Using the spin of an open shell in a 2-RDM bound: 7 electrons in 6 orbitals of the radical cation of nitrosyl fluoride with its O–N bond stretched to 1.45 Å

FNO⁺, the radical cation of nitrosyl fluoride (SMILES O=NF), with its O–N bond stretched from 1.11 to 1.45 Å. It lies in the xy plane. We keep 7 electrons in 6 delocalized ROHF/cc-pVDZ orbitals of the doublet, named by their main parts, and freeze the other 16. Filled in the mean field: 1 = s(O) + σ(O–N), 2 = s(O) − σ(O–N), 3 = pz(O). Half filled: 4 = p(O). Empty: 5 = pz(N), 6 = σ*(O–N).

H = Σ h_pq E_pq + ½ Σ (pq|rs)(E_pq E_rs − δ_qr E_ps), where E_pq = a_p†a_q + b_p†b_q, and a and b annihilate up and down electrons. Our bounds are for this finite model, defined by these rounded integrals, with h_pq = h_qp, (pq|rs) = (qp|rs) = (rs|pq) and all others zero. Repulsion integrals under 8 were replaced by their mean field. All energies are in millihartree.
h11 = −5616, h22 = −4728, h33 = −4803, h44 = −4960, h55 = −3209, h66 = −4147, h12 = −177, h14 = 2, h16 = −541, h24 = −3, h26 = 552, h35 = 543, h46 = −86
(11|11) = 762, (11|22) = 650, (11|33) = 703, (11|44) = 741, (11|55) = 432, (11|66) = 663, (22|22) = 665, (22|33) = 602, (22|44) = 625, (22|55) = 469, (22|66) = 631, (33|33) = 718, (33|44) = 692, (33|55) = 411, (33|66) = 592, (44|44) = 822, (44|55) = 382, (44|66) = 608, (55|55) = 637, (55|66) = 529, (66|66) = 686
(12|12) = 145, (13|13) = 127, (14|14) = 134, (15|15) = 19, (16|16) = 113, (23|23) = 41, (24|24) = 44, (25|25) = 29, (26|26) = 177, (34|34) = 36, (35|35) = 87, (36|36) = 29, (45|45) = 8, (46|46) = 32, (56|56) = 29
(11|12) = 11, (11|16) = 123, (11|26) = −90, (11|35) = −108, (11|46) = 16, (22|12) = 21, (22|16) = 10, (22|26) = −41, (22|35) = −56, (22|46) = 10, (33|12) = 59, (33|16) = 103, (33|26) = −103, (33|35) = −127, (33|46) = 17, (44|12) = 87, (44|16) = 118, (44|26) = −136, (44|35) = −130, (44|46) = 23, (55|12) = −90, (55|14) = 14, (55|16) = −32, (55|26) = 125, (55|35) = 82, (66|12) = −57, (66|16) = 57, (66|26) = 12, (66|35) = −28
(12|16) = −10, (12|26) = −121, (12|35) = −71, (12|46) = 11, (13|15) = −35, (13|23) = 35, (13|25) = −34, (13|36) = 29, (13|56) = −22, (14|24) = 50, (14|26) = 12, (14|46) = 35, (15|23) = −21, (15|36) = −13, (15|56) = −8, (16|26) = −62, (16|35) = −51, (23|56) = 13, (25|36) = 8, (25|56) = 23, (26|35) = 96, (26|46) = −13, (34|45) = −13, (35|46) = −9

How cheaply can we narrow the window on the energy E of the lowest doublet, and how much comes from its spin alone? The variational 2-RDM (two-electron reduced density matrix) lower bound, or bootstrap, is a semidefinite program. Its unknowns are the one- and two-body moments (expectation values), and it minimizes ⟨H⟩ under conditions that the true state meets. The moments that it finds, the minimizer, need not be those of any state. They can be taken real, and averaged over spin rotations and the changes of orbitals' signs that leave H unchanged. For an open shell, averaging over rotations makes the program smaller but the bound weaker. We start with the sum rules ⟨N⟩ = 7, ⟨E_pq N⟩ = 7⟨E_pq⟩ and ⟨S²⟩ = ¾, and with ⟨O†O⟩ ≥ 0 for every O that removes two electrons (the P condition), adds two (Q) or moves one (G). Our plan from the start is to take the state with Sz = S in place of the average over rotations. In the first step we compare that with some cheap conditions, and then we set a target for the gap. At each later step we try further conditions, going on to larger ones, up to a limit, if none gains much. We shortlist them by their results, and from that list keep the cheapest that meets the target, or else the cheapest that gains at least half as much as the best.

For orbital 1, say, α1 = a1†a1, β1 = b1†b1, α1′ = 1 − α1, n1 = E11, m1 = 2 − n1, q1 = n1 − 1, S1 is its spin, and z1, s1 and d1 project on zero, single and double occupation. A configuration lists the number of electrons in each orbital. The upper bound comes from a trial state, here the lowest doublet eigenvector, at −22098.43. Its main configurations, with their weights rounded down, are 222100 86.5%, 221110 6.2%, 211111 3.1%, 220120 1.3%, 202102 1.0%, 121111 0.50%. Numbers are computed in floating point unless they are called proved. Proved bounds are rounded outwards. Unproved energies and gains can be off by 1 in their last digit, as we round them so that they add up. Working uses the printed numbers, an expectation value given without working uses the unrounded moments, and a 0 may be a small number rounded.

Step 1. P, Q and G give −22110.02, which leaves a gap of 11.59. We show a few of the moments, rounded, in units of 10⁻⁴. We mostly pick ones that differ a lot from the trial state's, or that a test below depends on.
moment | meaning | trial state | minimizer
d5 | pz(N) doubly occupied | 162 | 211
z1 | orbital 1 empty | 14 | 37
m2n6 | holes in orbital 2 times electrons in σ*(O–N) | 821 | 986
S1·S3 | spin correlation of orbital 1 and pz(O) | −22 | −48
S4·S5 | spin correlation of p(O) and pz(N) | −349 | −538
S4·S6 | spin correlation of p(O) and σ*(O–N) | 31 | 149
E53 | an electron from pz(O) to pz(N) | 2601 | 2764
Against the trial state, the minimizer changes the terms of H that move no electrons by +21.1. Among the others, it saves most on moving an electron from pz(O) to pz(N) (−6.4), then two electrons from orbital 2 and pz(O) to pz(N) and σ*(O–N) (−6.1), then an electron from orbital 1 to σ*(O–N) (−4.4).

In this step we search separately for inequalities that involve the total spin, and reserve up to two numbered tests for them, even if other kinds of test promise more. To find the other numbered tests, we scan thousands of simple inequalities and equations at the minimizer, and pick a few that it breaks, favouring short ones with a large estimated gain.

(1) Let T = S1 + S5, the spin of orbital 1 and pz(N), and R = S − T. They must couple to spin ½, so T·S = ½(S² + T² − R²) is 0 if T² = 0, and otherwise has these ranges: T² = ¾, −¼ to ¾; T² = 2, −½ to 1. So T² + 3 T·S ≥ 0.
⟨T²⟩ = ⟨¾ s1 + ¾ s5 + 2 S1·S5⟩ = ¾(86) + ¾(1145) + 2(12) ≈ 947
⟨T·R⟩ = ⟨S1·S2 + S1·S3 + S1·S4 + S1·S6 + S2·S5 + S3·S5 + S4·S5 + S5·S6⟩ = −21 + (−48) + (−30) + (−31) + 95 + (−652) + (−538) + (−160) = −1385
With T·S = T² + T·R, ⟨T² + 3 T·S⟩ = ⟨4 T² + 3 T·R⟩ = 4(947) + 3(−1385) = −367, which is impossible. The trial state gives 209. Mixing in 367/576 ≈ 64% of the trial state would repair it, so alone it can close at most that much of the gap.

(2) While orbital 1 holds one electron, the other orbitals have spin 0 or 1, to make ½ in all. Then S1·S = ½(S² + S1² − (S − S1)²) is ¾ or −¼. So S1·S ≥ −¼ s1.
⟨S1·S⟩ = ⟨¾ s1 + S1·S2 + S1·S3 + S1·S4 + S1·S5 + S1·S6⟩ = ¾(86) + (−21) + (−48) + (−30) + 12 + (−31) = −53.5
⟨¼ s1 + S1·S⟩ = ¼(86) + (−53.5) = −32, which is impossible. The trial state gives 19.5. So alone it can close at most 32/51.5 ≈ 62% of the gap.

(3) An odd number of electrons in orbitals 1, 2, 4 and 6 leaves a net spin. With Y = m1 + m2 − q4 − n6 and T = S1 + S2 − S4 + S6, Y + 2Tz is odd, so its square is at least 1, and averaging over rotations gives 3Y² + 4T² ≥ 3.
⟨Y²⟩ = ⟨1 + m1 + m2 + n6 + 2 z1 + 2 z2 − s4 + 2 d6 + 2 m1m2 − 2 m1q4 − 2 m1n6 − 2 m2q4 − 2 m2n6 + 2 q4n6⟩ = 10000 + 160 + 721 + 837 + 2(37) + 2(136) − 9856 + 2(196) + 2(62) − 2(22) − 2(273) − 2(164) − 2(986) + 2(113) = 60
⟨T²⟩ = ⟨¾ s1 + ¾ s2 + ¾ s4 + ¾ s6 + 2 S1·S2 − 2 S1·S4 + 2 S1·S6 − 2 S2·S4 + 2 S2·S6 − 2 S4·S6⟩ = ¾(86) + ¾(450) + ¾(9856) + ¾(445) + 2(−21) − 2(−30) + 2(−31) − 2(57) + 2(−294) − 2(149) ≈ 7084
⟨3Y² + 4T² − 3⟩ = 3(60) + 4(7084) − 30000 = −1484, which is impossible. The trial state gives 649. So alone it can close at most 1484/2133 ≈ 70% of the gap.

Erdahl's T1 condition is ⟨O†O + OO†⟩ ≥ 0 for any sum O of products of three annihilators. The three-body terms cancel. T2 is like T1, but for products of a creator followed by two annihilators. Braces limit O to some orbitals. Three sets in braces give the orbitals for each of O's three factors. Doublet or quartet limits O to that spin.
A condition's cost is its number of Lagrange multipliers: one for an equation or inequality, and r(r + 1)/2 for each spin block with r rows, which makes 2034 for P, Q and G. Its least eigenvalue is that of its matrix at the current minimizer, in the moments' units, with a row for each distinct product of operators. Its gain is the rise in the bound when we add it and solve again.
Instead of averaging over rotations, we can take the member |ψ⟩ of the multiplet with Sz = S. Its up and down moments are then separate unknowns, the sum rules say that N↑ − 4, N↓ − 3 and S₊ = Σ a_p†b_p annihilate it, and each block has one change in Sz instead of one spin.
To search for good orbitals for a type of condition, we estimate the gains of many choices, solve with up to three of the most promising, and list the best. Other candidates may just take the orbitals of a numbered test. In all we solve with 18 conditions, and list 10.
condition | cost | least eigenvalue | gain
(2) alone | 1 | – | 0.19
(3) alone | 1 | – | 0.54
(1) alone | 1 | – | 0.21
(2) for every choice of orbitals | 6 | – | 0.45
(1) for every choice of orbitals | 15 | – | 0.21
quartet T1 on {1,2,3,5,6} | 55 | −26 | 0.51
T1 on {1,2,4,6} | 220 | −177 | 1.56
quartet T2 on {1,2,3,6} | 300 | −66 | 1.27
T2 on {1,2,3,5,6}†{4}{2,4,6} | 380 | −156 | 2.02
P, Q and G for Sz = S | 5772 | – | 5.98
Taking Sz = S gains most in this table, but we put a low cap on the others' cost. Adding all of T1 instead would gain 6.85 at a cost of 2695. As planned, we take Sz = S from now on, and the gap falls to 5.61. We set a target of 1.

Step 2.
moment | meaning | trial state | minimizer
m3 | holes in pz(O) | 1325 | 1489
m2m3 | holes in orbital 2 times holes in pz(O) | 361 | 477
α3 − β3 | spin density of pz(O) | 468 | 567
α4 − β4 | spin density of p(O) | 9780 | 9712
E62E53 | electrons from orbital 2 to σ*(O–N) and from pz(O) to pz(N) | −3074 | −3316

The negative eigenvalues of the whole T1 matrix, over spin orbitals, add up to −705 in those units, with most weight on products of the orbitals 256 (14%), 356 (8%), 235 (6%) and 246 (6%). Those of T2 add up to −3568, led by 3†26 (5%), 3†25 (3%), 6†26 (3%) and 5†35 (3%).

(4) This tests the amplitude for moving an electron from orbital 1 to orbital 2 with the T2 operators u = a3†b2b6, v = a3†b1b6 and w = a2†b2b5, writing (u,v) for ⟨u†v + vu†⟩.
(u,u) = ⟨β2α3′β6 + β2′α3β6′⟩ = ⟨β2′ − β2′α3′ − β2′β6 + α3′β6⟩ = 319 − 119 − 314 + 115 = 1
(v,v) = ⟨β1α3′β6 + β1′α3β6′⟩ = ⟨β1′ − β1′α3′ − β1′β6 + α3′β6⟩ = 71 − 23 − 58 + 115 = 105
(w,w) = ⟨α2′β2β5 + α2β2′β5′⟩ = ⟨β2′ − α2′β2′ + α2′β5 − β2′β5⟩ = 319 − 122 + 151 − 101 = 247
(u,v) = ⟨−b2†b1 + b2†b1α3′ + b2†b1β6⟩ = −110 + 47 + 108 = 45
(u,w) = ⟨−a2†b6†b5a3⟩ = 49
(v,w) = 0
For O = 5u − 2v − w, (O,O) = 25(1) + 4(105) + 247 − 20(45) − 10(49) + 4(0) = −698, which is impossible. The trial state gives 262. So alone it can close at most 698/960 ≈ 73% of the gap.

(5) In a doublet, the spins of pz(O) and p(O) are correlated equally along every axis, since S3·S4 − 3 S3z S4z has spin 2, which can't couple ½ to ½.
⟨S3·S4 − 3 S3z S4z⟩ = ⟨½ α3′α4 − ½ β3′α4 − ½ α3′β4 − a3†b4†b3a4 + ½ β3′β4⟩ = ½(460) − ½(917) − ½(23) − (−145) + ½(149) = −20.5, which is impossible.

We can ask that a few orbitals have a positive reduced density matrix, with only the electron numbers and spins that the other orbitals can complete. Its higher moments are new unknowns, shared with any other condition on those orbitals. Spin-resolved P, Q and G count only the part of O|ψ⟩ whose spin equals its Sz = M ≥ 0. With O′ = [S₊, O] and O″ = [S₊, O′], its squared norm is ⟨O†O⟩ − ⟨O′†O′⟩/(2M + 2) + ⟨O″†O″⟩/(2(2M + 2)(2M + 3)). The quadrupole sum rules say that all two-body operators of spin 2 have zero expectation in a doublet.
We solve with 28 conditions, and list 12. From a long list like this one we also drop some at random, but never the best of all.
condition | cost | least eigenvalue | gain
(4) alone | 1 | – | 0.08
(4) with any coefficients | 6 | −24 | 0.08
T1 on {1,2,6} | 92 | −9.6 | 0.07
quadrupole sum rules | 120 | – | 0.20
T2 on {1,2,6}†{3,5}{3,5} | 252 | −36 | 0.26
T1 on {2,3,5,6} | 620 | −38 | 0.48
density matrices of {1,2,6}, {2,3,5} and {2,3,6} | 654 | – | 0.81
spin-resolved Q | 786 | −12 | 0.11
spin-resolved P | 786 | −16 | 0.03
density matrices of {1,2,6}, {2,3,5}, {2,3,6} and {3,5,6} | 872 | – | 0.89
T1 on {1,2,3,5,6} | 2660 | −55 | 1.94
spin-resolved G | 3294 | −28 | 0.66
We keep T1 on {1,2,3,5,6}, and the gap falls to 3.67.

Step 3.
moment | meaning | trial state | minimizer
m3 | holes in pz(O) | 1325 | 1425
n5 | electrons in pz(N) | 1322 | 1425
α3 − β3 | spin density of pz(O) | 468 | 515
α4 − β4 | spin density of p(O) | 9780 | 9744
E62E53 | electrons from orbital 2 to σ*(O–N) and from pz(O) to pz(N) | −3074 | −3262

The negative eigenvalues of T1 add up to −261, led by 256 (8%), 246 (7%), 236 (6%) and 445 (6%). Those of T2 add up to −1516, led by 6†26 (3%), 5†35 (3%), 4†26 (2%) and 6†56 (2%).

(6) In a doublet, the spins of orbital 1 and pz(N) are correlated equally along every axis, since S1·S5 − 3 S1z S5z has spin 2, which can't couple ½ to ½.
⟨S1·S5 − 3 S1z S5z⟩ = ⟨½ α1′α5 − ½ β1′α5 − ½ α1′β5 − a1†b5†b1a5 + ½ β1′β5⟩ = ½(13) − ½(23) − ½(28) − (−9) + ½(12) = −4, which is impossible.

T2′ extends T2 by letting each of its two squares add its own single annihilators, on any of the same orbitals, to O.
We solve with 18 conditions, and list 12.
condition | cost | least eigenvalue | gain
quadrupole sum rules | 120 | – | 0.11
density matrix of {2,4,6} | 218 | – | 0.09
spin-resolved Q | 786 | −5.7 | 0.05
spin-resolved P | 786 | −6.6 | 0.00
density matrices of {1,2,4}, {2,3,4}, {2,4,5} and {2,4,6} | 872 | – | 0.12
T2 on {1,2,4,6}†{4}{1,4,6} | 884 | −11 | 0.04
spin-resolved G | 3294 | −12 | 0.22
all of T1 | 8610 | −21 | 0.50
T2′ on {1,2,4,6} | 9912 | −22 | 0.36
T2 on {1,2,3,4,5,6}†{4,5}{2,3,4} | 10242 | −15 | 0.10
T2′ on {1,2,3,4,5,6}†{2,3,4,5,6}{2,3,4,5,6} | 53166 | −47 | 2.13
all of T2 | 102132 | −37 | 2.97
We keep all of T2, and the gap falls to 0.70.

That meets the target. All three spin-resolved conditions and the quadrupole sum rules, in place of our additions, would leave 4.68. Leaving out each addition in turn would lose 0.01 and 2.97. So T1 on {1,2,3,5,6}, the costliest that the target can spare, could now be dropped, which would save 2660 and leave a gap of 0.71. For comparison, P, Q and G for Sz = S would leave 3.17 with all of T1 at a cost of 8610, or 0.71 with all of T2′ at a cost of 109632.

For the conditions that we kept, the Lagrange multipliers write H as a constant plus terms with nonnegative expectation values (a sum-of-squares certificate, too long to print). Rounding them and the trial state, checking in exact arithmetic and rounding the result outwards proves −22099.13 ≤ E ≤ −22098.42.
Evaluating the certificate in the trial state shows where the remaining gap is, rounded so as to add up: 0.02 in P, 0.01 in Q, 0.01 in G and 0.66 in all of T2. The other condition has under 0.01.